Exact dimer ground states of a spin-(1, 1, ½, ½) chain with two dimers per cell

Each cell n ∈ ℤ has spins aₙ, bₙ, cₙ and dₙ of lengths 1, 1, ½ and ½ (ħ = 1), in that order. With Tₙ = aₙ + bₙ and Uₙ = cₙ + dₙ,

H = D + λV, D = Σₙ [0.5 Tₙ² + 0.5 Uₙ²], V = Σₙ [dₙ·Tₙ₊₁ + 2 dₙ·Tₙ − aₙ₊₁·Uₙ].

Singlets on these dimers have energy 0. Bracket the range −λ₋ ≤ λ ≤ λ₊ in which no state is lower.

Bounds are rounded outwards (lower ones down, upper ones up), but values after ≈ are rounded to the nearest. Percentages come from the printed bounds.

If C is a spin, or a sum of spins, outside a dimer of total spin T, and has length at most ℓ, then −r T²/2 ≤ C·T ≤ ℓ T²/2, with r = 1 for ℓ = ½ and ℓ + 1 otherwise, the triplet being the worst case. H ≥ 0 as long as each dimer's term in D pays for its terms in λV.

For λ > 0, the terms of V, grouped by dimer, obey (dₙ₋₁ + dₙ)·Tₙ + dₙ·Tₙ ≥ −(2 + 1) Tₙ²/2 and −aₙ₊₁·Uₙ ≥ −Uₙ²/2, so λ₊ ≥ 1/3.

Any state with ⟨λV⟩ < 0 wins once |λ| > ⟨D⟩/|⟨V⟩|. Trial states that gained little or nothing are left out. As a product state that repeats every two cells, couple b₂ with d₁ to total spin ½, pointing up, so that ⟨d₁·b₂⟩ = −1, ⟨bᶻ₂⟩ = 2/3 and ⟨dᶻ₁⟩ = −1/6; likewise a₂ with d₂, pointing down; couple c₂ + a₃ (spin 3/2) with b₃ to total spin ½, pointing up, so that ⟨c₂·b₃⟩ = −5/6, ⟨a₃·b₃⟩ = −5/3, ⟨cᶻ₂⟩ = 5/18, ⟨aᶻ₃⟩ = 5/9 and ⟨bᶻ₃⟩ = −1/3; point c₁ down. Per cell this has ⟨D⟩ = 95/54 and ⟨V⟩ = −101/54, so λ₊ ≤ 95/101 ≈ 0.9406. The best state of a finite run, with singlets elsewhere, gives λ₊ ≤ 0.7808 on a₁…d₁ (total spin 1), 0.6553 on c₁…d₂ (1), 0.6187 on c₁…b₃ (1) and 0.6105 on c₁…d₃ (1). Matrix-product states of bond dimension χ give λ₊ ≤ 0.9087/1.4944 ≤ 0.6081 (χ = 8) and 0.9102/1.4997 ≤ 0.607 (χ = 16). Sharing each term among its copies in a cluster, equally or optimally, gives these lower bounds on λ₊:

best cluster tried of each length | equal shares | optimized | short of 0.607 by | time
a₁…b₂ | 0.461 | 0.573 | 5.6% | 0.03 s
a₁…c₂ | 0.461 | 0.573 | 5.6% | 0.04 s
a₁…d₂ | 0.446 | 0.577 | 4.9% | 0.2 s
a₁…a₃ | 0.476 | 0.578 | 4.8% | 1 s
c₁…d₃ | 0.519 | 0.579 | 4.6% | 3 s

So 0.579 ≤ λ₊ ≤ 0.607. The lower bound comes from the row c₁…d₃, and the upper from the state with χ = 16, by separate certificates that are not printed.

For λ < 0, the terms of −V, grouped by dimer, obey −(dₙ₋₁ + dₙ)·Tₙ − dₙ·Tₙ ≥ −(1 + 1/2) Tₙ²/2 and aₙ₊₁·Uₙ ≥ −2 Uₙ²/2, so λ₋ ≥ 1/2. H is also the sum of the translates of

0.5 T₂² + 0.47 U₁² + 0.03 U₂² + λ[d₁·T₂ + 2 d₂·T₂ − 0.98 a₂·U₁ − 0.02 a₃·U₂],

which on c₁…a₃ first turns negative at |λ| = 0.6856 for total spin 0, 0.6860 for 1, 0.6880 for 2 and 0.7161 for 3 (and no sooner for any other), so λ₋ ≥ 0.685.

As a product state that repeats every cell, couple c₁ + b₂ (spin 3/2) with a₂ to total spin ½, pointing up, so that ⟨c₁·a₂⟩ = −5/6, ⟨a₂·b₂⟩ = −5/3, ⟨cᶻ₁⟩ = 5/18, ⟨bᶻ₂⟩ = 5/9 and ⟨aᶻ₂⟩ = −1/3; point d₁ up. Per cell this has ⟨D⟩ = 11/9 and ⟨V⟩ = 4/3, so λ₋ ≤ 11/12 ≈ 0.9167. Finite runs give λ₋ ≤ 0.7969 on c₁…d₂ (total spin 1), 0.7714 on c₁…b₃ (1) and 0.7483 on c₁…d₃ (2). Matrix-product states give λ₋ ≤ 1.4066/1.9761 ≤ 0.7119 (χ = 4) and 1.3514/1.9159 ≤ 0.7054 (χ = 8). The shares printed above for c₁…a₃ are rounded, so its optimized bound below is higher. Clusters give these lower bounds on λ₋:

best cluster tried of each length | equal shares | optimized | short of 0.7054 by | time
c₁…d₂ | 0.573 | 0.686 | 2.8% | 0.03 s
c₁…a₃ | 0.4999 | 0.686 | 2.8% | 0.05 s
c₁…b₃ | 0.539 | 0.6955 | 1.4% | 0.1 s
c₁…c₃ | 0.539 | 0.6955 | 1.4% | 0.5 s
c₁…d₃ | 0.626 | 0.6990 | 0.91% | 2 s

So 0.699 ≤ λ₋ ≤ 0.7054. The lower bound comes from the row c₁…d₃, and the upper from the state with χ = 8, by separate certificates that are not printed.